Ground-state bootstrap of coupled anharmonic modes

On the whole of ℝ², with ħ = 1, H = ½(p_x² + p_y²) + V and
  V = 2x² + 0.25x⁴ − y² + 0.25y⁴ − 0.5x²y.
Bound the ground energy E₀ on both sides.

Bounds, including derived ones, are rounded outwards (lower ones down, upper ones up). Widths and growth factors come from the printed numbers, and keep two significant digits.

The ground state is invariant under x → −x. The partial derivatives of V are
  V_x = x³ − xy + 4x
  V_y = y³ − 0.5x² − 2y
Stationarity, ⟨[H, O]⟩ = 0, gives
  O = xp_x: ⟨p_x²⟩ = ⟨x⁴⟩ − ⟨x²y⟩ + 4⟨x²⟩
  O = yp_y: ⟨p_y²⟩ = ⟨y⁴⟩ − 0.5⟨x²y⟩ − 2⟨y²⟩
  O = p_y: ⟨y³⟩ − 0.5⟨x²⟩ − 2⟨y⟩ = 0
So E₀ = ⟨ε⟩, with ε = 0.75x⁴ + 0.75y⁴ − 1.25x²y + 4x² − 2y².

Every state has ⟨O†O⟩ ≥ 0, and the ground state also has ⟨O†[H, O]⟩ ≥ 0, as O cannot lower its energy. For O = ∂_x + W, with a polynomial W, these are ⟨P⟩ ≥ 0 and ⟨N⟩ ≥ 0, where
  P = xV_x + W² − W_x, N = ½V_xx − 2WV_x + 0.5|∇W|², and likewise in the other variables.

From below:
  O = ∂_x + 2x − 0.2xy: P₁ = x⁴ + 0.04x²y² − 1.8x²y + 8x² + 0.2y − 2
  O = ∂_y − 0.1 + 0.2y − 0.6x² + 0.1y²: P₂ = 0.36x⁴ − 0.12x²y² + 1.01y⁴ − 0.74x²y + 0.04y³ + 0.12x² − 1.98y² − 0.24y − 0.19
  ε − 0.5P₁ − 0.5P₂ = 0.07x⁴ + 0.04x²y² + 0.245y⁴ + 0.02x²y − 0.02y³ − 0.06x² − 1.01y² + 0.02y + 1.095
This equals 0 + vᵀGv, where the positive pivots of G's Gaussian elimination show that it is a sum of squares:
  v = (y², x², y, 1), G = [0.245, 0.02, −0.01, −0.51; 0.02, 0.07, 0.01, −0.03; −0.01, 0.01, 0.01, 0.01; −0.51, −0.03, 0.01, 1.095], pivots ≈ 0.25, 0.068, 0.0079, 0.011
Hence E₀ ≥ 0.

From above:
  O = ∂_x + 2.4x: N₃ = −4.8x⁴ + 4.8x²y − 17.7x² − 0.5y + 4.88
  O = ∂_y + 1.2y: N₄ = −2.4y⁴ + 1.2x²y + 6.3y² − 0.28
  −ε − 0.21N₃ − 0.313N₄ + 0.003V_y = 0.258x⁴ + 0.0012y⁴ − 0.1336x²y + 0.003y³ − 0.2845x² + 0.0281y² + 0.099y − 0.93716
This equals −1.05 + vᵀGv:
  v = (y², x², y, 1), G = [0.0012, 0, 0.0015, 0; 0, 0.258, −0.0668, −0.14225; 0.0015, −0.0668, 0.0281, 0.0495; 0, −0.14225, 0.0495, 0.11284], pivots ≈ 0.0012, 0.26, 0.0089, 0.016
Hence E₀ ≤ 1.05.

Give weight 1 to x and y and weight 2 to each momentum. Both conditions, for all O up to a total weight, and stationarity, for products of two such O, form a semidefinite program in the moments. Its least and greatest ⟨H⟩ bound E₀, and its duals are checked exactly. The width between the bounds is relative to the zero-point energy, E₀ − min V ≈ 1.69.

constraints | free moments | lower | upper | width | seconds
⟨V⟩ with position moments only | 8 | −1.0001 | none | — | 0.02
weight 2, without ⟨O†[H, O]⟩ ≥ 0 | 7 | 0.06 | none | — | 0.03
weight 2 (8 operators) | 10 | 0.06 | 1.02 | 0.57 | 0.04
weight 3 (16 operators) | 20 | 0.640 | 0.96 | 0.19 | 0.08
weight 4 (30 operators) | 30 | 0.6927 | 0.81 | 0.069 | 0.2
weight 5 (50 operators) | 48 | 0.693748 | 0.6994 | 0.0033 | 0.7
weight 6 (80 operators) | 65 | 0.69376587 | 0.693797 | 1.8×10⁻⁵ | 3
weight 7 (120 operators) | 93 | 0.69376635 | 0.69376642 | 4.1×10⁻⁸ | 15

Trial states give E₀ ≤ 0.6990 (Hartree product) and E₀ ≤ 0.69376637 (44 oscillator states a variable). The bootstrap's upper bound passes the first at weight 6.

With constraints left out at weight 5, each bound's distance from the opposite end of the best interval, [0.69376635, 0.69376637], grows by the factor in brackets:

restriction | lower | upper
momenta appear in no product | 0.643 (×2800) | 0.99 (×53)
no product of two momenta | 0.69291 (×47) | 0.83 (×24)
no O above weight 2 mixes variables | 0.69361 (×8.5) | 0.711 (×3.1)
⟨O†O⟩ only without momenta | 0.6904 (×180) | 0.735 (×7.3)
⟨O†O⟩ only to weight 4 | 0.69352 (×13) | 0.727 (×5.9)

The same constraints bound other means. The further columns are uncertified.

mean of | certified at weight 5 | a loose optimum at weight 2, without ⟨O†[H, O]⟩ ≥ 0 | Hartree product state
y | [0.667, 0.700] | 0.031 | 0.69
x² | [0.25154, 0.25236] | 0.2480 | 0.25
y² | [1.340, 1.353] | 2.07 | 1.34
x²y² | [0.3519, 0.3564] | 0.51 | 0.33
x⁴ | [0.1860, 0.1872] | 0.07554 | 0.18
p_x² | [0.9998, 1.0034] | 1.02 | 1.01

The loose optimum has ⟨x⁴⟩/⟨x²⟩² = 1.23, while the true ratio is in [2.920, 2.959]. The variance of y is at least 0.85, so the dipole sum rule makes its polarizability at least 4 × 0.85² ≥ 2.890. The harmonic approximation min V + ½Σω, with min V ≈ −1 and ω ≈ 1.61, 2, gives 0.805, which is provably too high.